Can H₉⁸⁺ as a centred tetrahedron with a larger concentric inverted tetrahedron hold together at any size?

Nucleus 1 (charge 1) is at the origin; nuclei 2–5 (charge 1) are 0.8a from the origin along (1,1,1), (1,−1,−1), (−1,1,−1) and (−1,−1,1); nuclei 6–9 (charge 1) are 1.2a from the origin along (−1,−1,−1), (−1,1,1), (1,−1,1) and (1,1,−1). They are held fixed. An electron in ℝ³, at distances r₁, …, r₉ from them, has H = −½Δ − 1/r₁ − … − 1/r₉ in atomic units. Does its ground energy E(a), plus the nuclear repulsion, ever fall below hydrogen's −0.5? If the charges are multiplied by t, below which t* does some size fall under the scaled atom's −0.5t²?

Bounds are rounded outwards (lower ones down, upper ones up), with coefficients of −1/a² rounded up and sizes after "up to" rounded down. The gap comes from the printed bounds.

The point group Td makes the sites within {2–5} and {6–9} equivalent. The repulsion is u/a with u = 4/0.8 + 16/1.2 + 6/1.31 + 6/1.96 + 4/2, which with exact distances is between 27.9 and 28.0. So H₉⁸⁺ can be bound only where B = a(−0.5 − E) exceeds u.

Large a. For any vector field F, ‖∇ψ + Fψ‖² ≥ 0 shows that E is above the least value of W = potential + ½div F − ½F². Take F radial, of size Z(1 − r²/(0.4a)²), within 0.4a of each nucleus Z, and zero elsewhere. There the other charges Z′, at distances xa, attract by at most Φ/a + Gr/a², with Φ = Σ Z′/x and G = Σ Z′/(x(x − 0.4)). So W ≥ −Z²/2 − Φ/a − Gr/a² + (Z²r²/2 − 2Zr)/(0.4a)². Minimizing over r leaves −Z²/2 − Φ/a − (2 + 0.16G/Z)²/(0.32a²). Outside, W is harmonic, and it jumps up on leaving a sphere, so it is no lower. With exact distances and Φ and G rounded up, E is above the least of these:
site 1: Φ = 4/0.8 + 4/1.2 ≈ 8.34 and G = 4/(0.8×0.4) + 4/(1.2×0.8) ≈ 16.67, giving −0.5 − 8.34/a − 68.1/a²;
site 2: Φ = 1/0.8 + 3/1.2 + 3/1.31 + 1/2 ≈ 6.55 and G = 1/(0.8×0.4) + 3/(1.2×0.8) + 3/(1.31×0.906) + 1/(2×1.6) ≈ 9.1, giving −0.5 − 6.55/a − 37.4/a²;
site 6: Φ = 4/1.2 + 3/1.96 + 1/2 ≈ 5.37 and G = 4/(1.2×0.8) + 3/(1.96×1.56) + 1/(2×1.6) ≈ 5.47, giving −0.5 − 5.37/a − 25.9/a².

Small a. E rises with a (Lieb–Simon) from the united atom's −40.5, so B ≤ u up to a = 27.9/40 ≥ 0.69. Birman–Schwinger floors carry that on. They keep 2 shells of Sturmians a site, and overstate the attraction by giving all later shells the next one's strength, 1/3:
E(0.69) ≥ −10.9 covers a ≤ 27.9/10.4, so up to 2.6.
E(2.6) ≥ −6.75 covers a ≤ 27.9/6.25, so up to 4.4.
From 4.4 on, the large-a formula gives B ≤ 23.9 ≤ 27.9. So no size of this H₉⁸⁺ is bound. With 1 shell the steps only get to 2.3. It takes 2 steps with 2 shells (30 ms) and 2 steps with 3 shells (30 ms).

Charges times t, at size a/t, have t² times the energy and t³ times the repulsion, so t* = sup B/u. (Below it the cluster beats one atom and bare nuclei, though it may still break up in other ways.) The floors below use 18 shells, or where starred Neumann bracketing with a sphere around each nucleus. Between rows E rises, and a²E lies above its chord, being a minimum of functions linear in a. That gives a ceiling on B throughout the stretch from the row before. The last column, from Gaussians, is uncertified.
a | E ≥ | B ≤ | B ≤, throughout | B ≈
0.6 | −11.60 | 6.66 | 6.96 | 6.66
1.2 | −6.886 | 7.67 | 7.67 | 7.66
1.8 | −4.973 | 8.06 | 8.06 | 8.05
2.4 | −3.930 | 8.24 | 8.24 | 8.23
3 | −3.272 | 8.32 | 8.32 | 8.31
3.6 | −2.821 | 8.36 | 8.36 | 8.35
4.8 | −2.245 | 8.38 | 8.42 | 8.36
6 | −1.898 | 8.39 | 8.42 | 8.35
7.2 | −1.669 | 8.42 | 8.44 | 8.34
9.6 | −1.391 | 8.56 | 8.59 | 8.33
12 | −1.234 | 8.81 | 8.81 | 8.33
14.4 | −1.141 | 9.24 | 9.24 | 8.33
18 | −1.066 | 10.19 | 10.19 | 8.33
24 | −0.9545* | 10.91 | 10.93 | 8.33
30 | −0.8466* | 10.40 | 10.92 | 8.33
Beyond 30, the large-a formula gives B ≤ 10.61. At a = 3.6 a Sturmian trial function has E ≤ −2.815, so B reaches 8.33. The ceiling 10.93 comes from 18 ≤ a ≤ 24. So 8.33/28 ≤ t* ≤ 10.93/27.9, or t* is in [0.297, 0.392], a gap of 32% of the lower end.